Delsarte–Yudin bounds for 41 axes on ℝP³ with the soft-core repulsion 1/(1 + (r/0.7)⁶)

N = 41 undirected axes in ℝ⁴ act as classical particles. Two at an angle θ have the distance r = sin θ. (As unit quaternions they are orientations of a rigid body, and θ is half the rotation angle.) The energy E sums 1/(1 + (r/0.7)⁶) over all 820 pairs, and E₀ is its minimum. Particles may coincide.

Bounds are rounded outwards (lower ones down, upper ones up). Gaps and the slack on the trial come from the printed bounds, and shares of the slack are rounded so that they add up.

Write 1/(1 + (r/0.7)⁶) as f(t), with t = cos²θ. The zonal polynomials of ℝP³ are P₁ = (4t − 1)/3, P₂ = (16t² − 12t + 1)/5, P₃ = (64t³ − 80t² + 24t − 1)/7, P₄ = (256t⁴ − 448t³ + 240t² − 40t + 1)/9, P₅ = (1024t⁵ − 2304t⁴ + 1792t³ − 560t² + 60t − 1)/11, … By the addition theorem, each structure factor S_k = 1 + (2/41) Σ_pairs P_k(t) is a sum of squares. For h = Σ c_k P_k,
E = 840.5 c₀ − 20.5 h(1) + Σ_pairs (f − h) + 20.5 Σ_(k≥1) c_k S_k,
so E₀ ≥ 840.5 c₀ − 20.5 h(1) if h ≤ f and c₁, c₂, … ≥ 0. Numerically f = 0.288 + 0.727 P₁ + 0.246 P₂ − 0.168 P₃ − 0.141 P₄ − 0.000463 P₅ + 0.0410 P₆ + … The negative P₃ term rules out h = f.

Linear programs find h, and interval arithmetic proves h ≤ f. The dual optimum (uncertified) gives a particle w partners at each contact point t, and its first negative S_k shows the least degree worth trying next.
degree | t (w) with w ≥ 0.01 | f(t) | lower bound | next S_k ≤ −0.002 (k ≤ 20) | seconds
1 | 0.231 (40) | 0.206 | 168.6 | S₂ = −6.4 | 0.06
2 | 0.167 (36.9), 1 (3.1) | 0.169, 1 | 191.35 | – | 0.04

The best of 300 descents puts the particles on 11 sites, to within r = 0.02: 10 sites holding 4 and 1 site holding 1. Pairs of sites lie at t = 0 (×4), 0.062 (×3), 1/9 (×6), 0.141 (×12), 0.208 (×24), 0.375 (×6). Its S_k start 0.0025, 0.097, 8.7, 1.4, 3.9, 5.4. Its verified energy gives 191.35 ≤ E₀ ≤ 192.89. Random positions average 236.22, so the correlation energy (the amount that the upper bound saves) is 43.33. Relative to the correlation energy, the gap is 56% at degree 1 and 3.6% at 2.

A short certificate is exactly
h = 0.2519 + 0.564 P₁ + 0.184 P₂,
with h ≤ f proved on 10 subintervals. It has h(1) = 0.9999 against f(1) = 1, so E₀ ≥ 191.22. Its slack on the trial is 1.67. From unrounded values, the S_k supply 23.7% of that, including S₂ (22.0%). The table shares out the rest, assigning the trial's pairs to the nearest local minimum of f − h.
t | P₁, P₂ | f | h | pairs | share of slack
0.169 | −0.108, −0.114 | 0.1701 | 0.1700 | 760 | 75.9%
1 | 1, 1 | 1.0000 | 0.9999 | 60 | 0.4%

The same h gives E₀ ≥ 0.12595N² − 0.49995N for every N.
N | lower | trial's sites × occupancy | upper
39 | 172.07 | 6×4 + 5×3 | 173.95
40 | 181.52 | 7×4 + 4×3 | 183.50
41 | 191.22 | 10×4 + 1×1 | 192.89
42 | 201.17 | 9×4 + 2×3 | 203.21
43 | 211.38 | 10×4 + 1×3 | 213.44

Must particles come close? If all pairs have r ≥ r₀, h ≤ f is only needed there, and degree 20 gives E ≥ 191.59 for r₀ = 0.05, E ≥ 192.41 for r₀ = 0.1 and E ≥ 195.89 for r₀ = 0.2. The last exceeds the upper bound, so every ground state has a pair with r < 0.2.